Bose–Hubbard model on the square lattice at fixed chemical potential: moment bootstrap

Each site of the infinite square lattice holds any number of bosons, n = b†b. A site has 4 neighbours.
H = −Σ_⟨ij⟩ (b_i†b_j + h.c.) + (3/2) Σ n_i(n_i − 1) − ½ Σ n_i.
Bound e, the lowest energy per site over all particle numbers.

Bounds and proved ranges are rounded outwards (lower ends down, upper ends up). Gaps come from the rounded bounds.

For a first lower bound, dropping (b_i − b_j)†(b_i − b_j) ≥ 0 from every bond leaves (3/2)n(n − 1) − (9/2)n on each site. For n = 0, 1, 2, … this convex function starts 0, −9/2, −6, −9/2, 0, so e ≥ −6.

Trial states give the upper bounds −4.072 from a mean-field product with ⟨n⟩ = 1.73 and |⟨b⟩| = 1.27; −4.108 from a product of clusters of 4 sites.

The bootstrap works with the moments of a large periodic lattice's ground state, which stays a ground state when averaged over the space group, complex conjugation and the global phase. Let 1 be a neighbour of site 0, and average over the choices. Then
e = −½⟨n⟩ + (3/2)⟨b†²b²⟩ − 4⟨b₀†b₁⟩.
Minimizing this under constraints that the ground state obeys gives a lower bound. For any operators O, the matrix ⟨O†O′⟩ is positive (positivity), and ⟨[H, O]⟩ = 0 (stationarity). As no O can lower the energy, the matrix G(O, O′) = ½⟨O†[H, O′] + O′†[H, O]⟩ is positive too (stability). For example,
G(b, b) = ½⟨n⟩ − 3⟨b†²b²⟩ + 4⟨b₀†b₁⟩
G(b†, b†) = −1/2 + (11/2)⟨n⟩ + 3⟨b†²b²⟩ − 4⟨b₀†b₁⟩
G(n, n) = 4⟨b₀†b₁⟩
G(b², b²) = −2⟨b†²b²⟩ − 6⟨b†³b³⟩ + 8⟨b₀†²b₀b₁⟩
G(b†b², b†b²) = −(5/2)⟨b†²b²⟩ − (17/2)⟨b†³b³⟩ − 3⟨b†⁴b⁴⟩ + 8⟨b₀†²b₀b₁⟩ + 4⟨b₀†³b₀²b₁⟩
G(b†², b†²) = 4 + 44⟨n⟩ + 38⟨b†²b²⟩ + 6⟨b†³b³⟩ − 16⟨b₀†b₁⟩ − 8⟨b₀†²b₀b₁⟩
G(b, b†b²) = −(5/2)⟨b†²b²⟩ − 3⟨b†³b³⟩ + 4⟨b₀†²b₀b₁⟩

The first rung is positivity for the operators 1, b₀², b₀³, and b, b† and n on site 0 and its 4 neighbours. Later rungs add stationarity and stability, which grow with the moments in use, and these groups of operators with their adjoints (not counting any that the first rung has):
hops (8 operators): b_i†b_j, n_j on bonds at site 0
far (40 operators): b within three steps
two-step (28 operators): b_i†b_k for two-step paths that contain site 0
cubics (42 operators): b_i, n_i b_i, n_i b_j, b_i†b_j² on the hops' bonds
pairs (17 operators): b_i², b_i b_j there
quartics (25 operators): b_i†²b_i², b_i†²b_i b_j, n_i n_j there
integers: ⟨O†(n₀ − m)(n₀ − m − 1)O′⟩ is positive, for m = 0…3 and O of degree 2 or less
Each dual certificate is checked in interval arithmetic. Its residual is controlled by a priori bounds ⟨b†ᵏbᵏ⟩ ≤ 2.5, 3.8, 6.5, 13, … for k = 1, 2, …, which follow from G(bᵏ, bᵏ) ≥ 0.

Each row keeps the earlier constraints. Where there was a choice, the first column shows the gap that each candidate would leave, and the best was taken. Gaps to −4.108 are relative to the size of the best trial state's hopping energy, which is 6.48.
gap if added | added | moments | largest matrix | e ≥ | gap | seconds (other candidates excluded)
– | first rung | 9 | 6 | −6.001 | 29% | 0.02
– | stationarity and stability | 14 | 6 | −6.001 | 29% | 0.03
hops 6.2%, far 29%, two-step 13%, cubics 11%, pairs 29%, quartics 24%, integers 29% | hops | 51 | 14 | −4.511 | 6.2% | 0.06
far 6.2%, two-step 4.3%, cubics 4.4%, pairs 5.4%, quartics 4.3%, integers 6.2% | two-step | 128 | 42 | −4.387 | 4.3% | 0.2
far 4.0%, cubics 3.3%, pairs 3.6%, quartics 2.8%, integers 4.3% | quartics | 254 | 67 | −4.287 | 2.8% | 0.3
far 2.5%, cubics 2.6%, pairs 2.7%, integers 2.8% | far | 275 | 67 | −4.268 | 2.5% | 0.4
cubics 1.9%, pairs 2.5%, integers 2.5% | cubics | 580 | 67 | −4.231 | 1.9% | 1
pairs 1.9%, integers 1.9% | pairs | 580 | 67 | −4.231 | 1.9% | 1
– | integers | 592 | 67 | −4.231 | 1.9% | 2
The last rung has 66 stationarity equations. Its gap is 3.5% without stability, 2.6% without far, 2.6% without quartics, 2.5% without cubics, 2.4% without two-step, 2.2% without hops and still 1.9% without any one of stationarity, integers or pairs.

Some optimal moments of the first and last rungs follow. They are uncertified, and quantities at an optimum use their unrounded values. Extremizing a moment on the last rung, with the energy held below the best trial state's, proves a range for it. A dash marks a first-rung moment that isn't in e.
moment | first rung | last rung | proved range
⟨n⟩ | 2.00 | 1.76 | 1.67 to 1.82
⟨b†²b²⟩ | 2.00 | 2.19 | 1.95 to 2.36
⟨b₀†b₁⟩ | 2.00 | 1.66 | 1.55 to 1.71
⟨n₀n₁⟩ | – | 2.98 | 2.69 to 3.18
⟨b†³b³⟩ | – | 1.85 | 1.53 to 2.07
At the last optimum, G(b, b†b²)² ≤ G(b, b) G(b†b², b†b²) reads 1.32² ≤ 0.943 × 4.82. The density is strictly between 1 and 2, which excludes a Mott insulator of integer filling. In all, −4.231 ≤ e ≤ −4.108. Fitted to the last rung's moments, the operator A ≈ b₀ + 0.29n₀b₀ − 0.36 Σ_j b_j + 0.024n₀ Σ_j b_j − 0.027 Σ_j n_j b_j has ⟨A†A⟩ = 0.00091 before rounding, against 1.8 for its first term alone, so its square is a nearly tight constraint.

With stationarity, stability, hops, two-step and quartics added, at other chemical potentials:
coefficient of Σ n | e ≥ | trial state's e | ⟨n⟩
1 | −2.03 | −1.89 | 0.92 to 1.36
1/4 | −3.06 | −2.90 | 1.19 to 1.63
−5/4 | −5.72 | −5.52 | 1.73 to 2.16
−2 | −7.34 | −7.12 | 1.99 to 2.42